Order of two Bloch levels at M in a hexagonal lattice with space group P6/mmm

A particle in the infinite continuum has H = −∇² + V, with

V = −0.8 C₁ + 0.5 C₂
C₁ = cos z
C₂ = [cos x + cos y + cos(x − y)] cos z

The coordinates are the phases bᵢ·r of the cell's reciprocal basis, so ∇² = ∂x² + ∂x∂y + ∂y² + 1.5∂z², with energies in units of ħ²b₁²/2m. Reciprocal vectors G = (h, j, l) have integer entries, and |G|² = h² + hj + j² + 1.5l².

At Bloch vector k = (1/2, 0, 0), sector A is even under (x, y, z) → (−x, −x + y, z), (−x, −y, −z) and (x, x − y, z). Sector B is even under (x, y, −z) and (x, x − y, −z), and odd under (−x, −x + y, z). Bound their lowest levels, E_A and E_B, and Δ = E_B − E_A.

Bounds are rounded outwards (lower ones down, upper ones up). Percentages, and bounds on Δ for this V, come from the printed numbers.

Term by term V ≥ −(0.8×1 + 0.5×3) = −2.3, and subdividing the cell proves V ≥ v = −1.56.

Sector A has symmetrized waves of kinetic energy 0.25, 0.75, 1.75, …, of which twelve are needed.

function | kinetic energy t | mean square
f₁ = cos(x/2) | 0.25 | 1/2
f₂ = cos(x/2 − y) | 0.75 | 1/2
f₃ = cos(3x/2 − y) + cos(x/2 + y) | 1.75 | 1
f₄ = cos(x/2) cos z | 1.75 | 1/4
f₅ = cos(3x/2) | 2.25 | 1/2
f₆ = cos(x/2 − y) cos z | 2.25 | 1/4
f₇ = cos(3x/2 − y) cos z + cos(x/2 + y) cos z | 3.25 | 1/2
f₈ = cos(3x/2) cos z | 3.75 | 1/4
f₉ = cos(x/2) cos 2z | 6.25 | 1/4
f₁₀ = cos(x/2 − y) cos 2z | 6.75 | 1/4
f₁₁ = cos(3x/2 − y) cos 2z + cos(x/2 + y) cos 2z | 7.75 | 1/2
f₁₂ = cos(3x/2) cos 2z | 8.25 | 1/4

C₁f₁ = f₄
C₂f₁ = (1/2) f₄ + f₆ + (1/2) f₇ + (1/2) f₈
Vf₁ = −0.55 f₄ + 0.5 f₆ + 0.25 f₇ + 0.25 f₈
C₁f₄ = (1/2) f₁ + (1/2) f₉
C₂f₄ = (1/4) f₁ + (1/2) f₂ + (1/4) f₃ + (1/4) f₅ + (1/4) f₉ + (1/2) f₁₀ + (1/4) f₁₁ + (1/4) f₁₂
Vf₄ = −0.275 f₁ + 0.25 f₂ + 0.125 f₃ + 0.125 f₅ − 0.275 f₉ + 0.25 f₁₀ + 0.125 f₁₁ + 0.125 f₁₂

So f₁ has energy θ = 0.25, and squared couplings (after normalization) w₄ = 0.55²/2 = 0.15125, w₆ = 0.5²/2 = 0.125, w₇ = 0.25² = 0.0625 and w₈ = 0.25²/2 = 0.03125. Orthogonal to f₁ and f₄, H ≥ t + v ≥ 0.75 − 1.56 = −0.81. So E = −0.87 is a lower bound if the Schur complement of H − E on f₁ and f₄ is nonnegative. Each other function lowers that by at most the product of its couplings over t + v − E, which leaves 1/2 × [[a, b], [b, c]], with
a = 1.12 − 0.125/1.56 − 0.0625/2.56 − 0.03125/3.06 ≥ 1.005
c = 1.31 − 0.0625/0.06 − 0.03125/1.06 − 0.015625/1.56 − 0.0378125/5.56 − 0.03125/6.06 − 0.015625/7.06 − 0.0078125/7.56 ≥ 0.213
b = −0.275
As a > 0 and ac ≥ b², E_A ≥ −0.87. From above, f₁ + u f₄ has energy (0.25 − 0.55 u + 0.875 u²)/(1 + 0.5 u²), and u = 0.34 gives E_A ≤ 0.16.

Sector B starts at t = 0.25, 1.75, 1.75, …, of which nine are needed.

function | t | mean square
g₁ = sin(x/2) | 0.25 | 1/2
g₂ = sin(3x/2 − y) + sin(x/2 + y) | 1.75 | 1
g₃ = sin(x/2) cos z | 1.75 | 1/4
g₄ = sin(3x/2) | 2.25 | 1/2
g₅ = sin(3x/2 − y) cos z + sin(x/2 + y) cos z | 3.25 | 1/2
g₆ = sin(3x/2) cos z | 3.75 | 1/4
g₇ = sin(x/2) cos 2z | 6.25 | 1/4
g₈ = sin(3x/2 − y) cos 2z + sin(x/2 + y) cos 2z | 7.75 | 1/2
g₉ = sin(3x/2) cos 2z | 8.25 | 1/4

C₁g₁ = g₃
C₂g₁ = −(1/2) g₃ + (1/2) g₅ + (1/2) g₆
Vg₁ = −1.05 g₃ + 0.25 g₅ + 0.25 g₆
C₁g₃ = (1/2) g₁ + (1/2) g₇
C₂g₃ = −(1/4) g₁ + (1/4) g₂ + (1/4) g₄ − (1/4) g₇ + (1/4) g₈ + (1/4) g₉
Vg₃ = −0.525 g₁ + 0.125 g₂ + 0.125 g₄ − 0.525 g₇ + 0.125 g₈ + 0.125 g₉

Here θ = 0.25, and w₃ = 1.05²/2 = 0.55125, w₅ = 0.25² = 0.0625 and w₆ = 0.25²/2 = 0.03125. Keeping g₁ and g₃, with E = −0.142 below 1.75 − 1.56:
a = 0.392 − 0.0625/1.832 − 0.03125/2.332 ≥ 0.3444
c = 0.946 − 0.03125/0.332 − 0.015625/0.832 − 0.1378125/4.832 − 0.015625/6.332 − 0.0078125/6.832 ≥ 0.8009
b = −0.525
As a > 0 and ac ≥ b², E_B ≥ −0.142. From above, g₁ + u g₃ has energy (0.25 − 1.05 u + 0.875 u²)/(1 + 0.5 u²), and u = 0.58 gives E_B ≤ −0.055.

So far −0.302 ≤ Δ ≤ 0.815, which leaves the order open. Now let P project on a sector's n functions of least kinetic energy, listed above or not. Ritz's upper bound ignores the rest. Schur's lower bound keeps the couplings to them, but lowers V to −1.56 among them. Aronszajn's lowers W = V + 1.56 ≥ 0 to WP(PWP)⁻¹PW, and also bounds the second level, which Temple's inequality needs.

sector | n | Ritz (upper) | Schur | Aronszajn | Temple | (upper − best lower)/splitting | time
A | 1 | 0.25 | −0.82 | −0.82 | no bound | 908% | 4 ms
A | 4 | 0.14 | −0.19 | −0.10 | −0.98 | 204% | 6 ms
A | 9 | 0.028 | 0.016 | 0.017 | −0.084 | 9.3% | 5 ms
A | 21 | 0.01941 | 0.01870 | 0.01873 | 0.00853 | 0.58% | 7 ms
A | 50 | 0.0188246 | 0.0188219 | 0.0188219 | 0.0187381 | 0.0023% | 11 ms
A | 112 | 0.01882216 | 0.01882215 | 0.01882215 | 0.01882213 | 8.5×10⁻⁶% | 27 ms
B | 1 | 0.25 | −0.55 | −0.37 | no bound | 526% | 4 ms
B | 3 | −0.060 | −0.126 | −0.118 | −0.249 | 49% | 4 ms
B | 7 | −0.089 | −0.103 | −0.101 | −0.131 | 10% | 4 ms
B | 17 | −0.09861 | −0.09914 | −0.09912 | −0.10118 | 0.43% | 4 ms
B | 39 | −0.0990453 | −0.0990485 | −0.0990484 | −0.0990755 | 0.0026% | 7 ms
B | 88 | −0.09904814 | −0.09904815 | −0.09904816 | −0.09904819 | 8.5×10⁻⁶% | 15 ms

Hence −0.11787031 ≤ Δ ≤ −0.11787029, and B is lower. Among all the levels at this k (uncertified), E_A is band 2 and E_B is band 1.

First-order perturbation theory gives Δ = 0, missing the splitting. Second order gives 0.25 − 0.15125/1.5 − 0.125/2 − 0.0625/3 − 0.03125/3.5 ≈ 0.057 for A, which is provably too high, by about 32% of |Δ|. For B it gives 0.25 − 0.55125/1.5 − 0.0625/3 − 0.03125/3.5 ≈ −0.147, which is provably too low, by about 41% of |Δ|.

With λV in place of V, the two unrounded second-order sums predict Δ ≈ −0.20417 λ².

λ | predicted | certified Δ
−1 | −0.204 | [−0.118, −0.117]
0.25 | −0.0128 | [−0.0124, −0.0123]
0.5 | −0.0510 | [−0.0445, −0.0444]
1 | −0.204 | [−0.118, −0.117]
2 | −0.817 | [−0.159, −0.158]
4 | −3.27 | [−0.137, −0.136]